A Peierls distortion of the extended Hubbard model on the chain at n = 1

Spin-½ electrons move on an infinite one-dimensional lattice with sites A and B in each cell. Each cell's bonds, with the far end's cell offset in brackets, are A–B, B–A(1). Each site has two bonds.

  H = Σ_bonds [−t T_ij + V q_i q_j] + Σ_sites (U/2) q_i²,

with T_ij = Σ_σ (c†_iσ c_jσ + h.c.) and q_i = n_i − 1. Here t = 1, V = −0.5 and U = 2. There is n = 1 electron per site, and e is the ground-state energy per site. A static distortion multiplies t by 1 + u on A–B, and by 1 − u on B–A(1), at an elastic cost Ku² per site, with |u| ≤ 1. For which K does the minimum of Φ = e(u) + Ku² provably lie at u ≠ 0, and where?

Bounds on e, Φ and |u| are rounded outwards (lower ones down, upper ones up), and the limits on K down. Gaps come from the printed numbers.

Lower bounds come from Anderson's argument. In a symmetry-averaged state equivalent terms have equal means, so one cell of H has the same mean as any cluster operator h with the same total coefficient for each type of term. That mean is at least the lowest level of h over all particle numbers. All sites are equivalent. At u ≠ 0 only the symmetries that keep the distortion count, so some types split. The coefficients are optimized on the sites A0 B0 A1 B1, and then on A0 B0 A1 B1 A2 B2 A3 B3, there with T_ij and S_i·S_j allowed on further pairs (S_i the spin at i), in 6 s a point. Sites are named by position, so B1 is site B of cell 1. Upper bounds are from matrix-product states of bond dimension up to 56. The gap between the two is given relative to the energy 0.7811 that the undistorted trial state gains over uncorrelated sites, filled at random so as to minimize just the on-site terms. These have energy 0.

At u = 0, with sites numbered from 1 as listed, the coefficients on four sites round to
  h = −(T_12 + T_34)/2 − T_23 + 0.27(q_1² + q_4²)/2 + 1.73(q_2² + q_3²)/2 − 0.5(q_1 q_2 + q_3 q_4)/2 − 0.5 q_2 q_3.
With 0, 1, 2, … electrons the lowest levels are about 1.00, −0.29, −1.36, −1.61, −1.805, −1.61, −1.36, −0.29, 1.00. The proved minimum gives e ≥ −1.8047/2 ≥ −0.9024.

At u = 0.5, the coefficients on four sites round to
  h = −1.5(T_12 + T_34)/2 − 0.5 T_23 + 0.48(q_1² + q_4²)/2 + 1.52(q_2² + q_3²)/2 − 0.5(q_1 q_2 + q_3 q_4)/2 − 0.5 q_2 q_3.
The levels are about 1.00, −0.04, −1.04, −1.62, −2.142, −1.62, −1.04, −0.04, 1.00. The proved minimum gives e ≥ −2.1423/2 ≥ −1.0712.

The table's other lower bounds, including all those on 8 sites, come from separate certificates that are not shown. Unless stated otherwise, what follows uses the better lower bound in each row.
u | lower bound, 4 sites | lower bound, 8 sites | upper bound | gap
0 | −0.9024 | −0.8096 | −0.7811 | 3.6%
0.1 | −0.9098 | −0.8223 | – | –
0.2 | −0.9317 | −0.8569 | −0.8472 | 1.2%
0.3 | −0.9669 | −0.9076 | −0.9026 | 0.64%
0.4 | −1.0138 | −0.9697 | −0.9673 | 0.31%
0.5 | −1.0712 | −1.0403 | −1.0392 | 0.14%
0.6 | −1.1375 | −1.1175 | −1.1170 | 0.064%
0.8 | −1.2929 | −1.2871 | −1.2870 | 0.013%
1 | −1.4733 | −1.4719 | – | –

The lattice distorts if some trial state has Φ below the lower bound at u = 0:
  u = 0.2: (−0.8096 + 0.8472)/0.2² proves it for K < 0.940
  u = 0.3: (−0.8096 + 0.9026)/0.3² proves it for K < 1.033
  u = 0.4: (−0.8096 + 0.9673)/0.4² proves it for K < 0.985
  u = 0.5: (−0.8096 + 1.0392)/0.5² proves it for K < 0.918
  u = 0.6: (−0.8096 + 1.1170)/0.6² proves it for K < 0.853
  u = 0.8: (−0.8096 + 1.2870)/0.8² proves it for K < 0.745
So u ≠ 0 for every K < 1.033. The bound from four sites would reach K < 0.600. If the trial energy at u = 0 were exact, the limit would be 1.652.

A symmetry reverses u, and e is concave in u since H is linear in it. So between grid points e lies above the chords of the lower bounds. At K = 0.83 the best trial state has Φ ≤ −0.9673 + 0.83 × 0.4² ≤ −0.8345.
range of u | slope of the chord | Φ is at least | verdict
0 to 0.1 | −0.127 | −0.8145 | excluded
0.1 to 0.2 | −0.346 | −0.8237 | excluded
0.2 to 0.3 | −0.507 | −0.8329 | excluded
0.3 to 0.4 | −0.621 | −0.8375 | possible
0.4 to 0.5 | −0.706 | −0.8375 | possible
0.5 to 0.6 | −0.772 | −0.8328 | excluded
0.6 to 0.8 | −0.848 | −0.8187 | excluded
0.8 to 1 | −0.924 | −0.7559 | excluded
Solving for the crossings, and rounding outwards, leaves 0.31 ≤ |u| ≤ 0.49.

At K = 0.57, u = 0.8 gives Φ ≤ −0.9222, which leaves 0.68 ≤ |u| ≤ 0.83. At K = 2, u = 0 gives Φ ≤ −0.7811, which leaves |u| ≤ 0.2. At K = 5, u = 0 gives Φ ≤ −0.7811, which leaves |u| ≤ 0.09.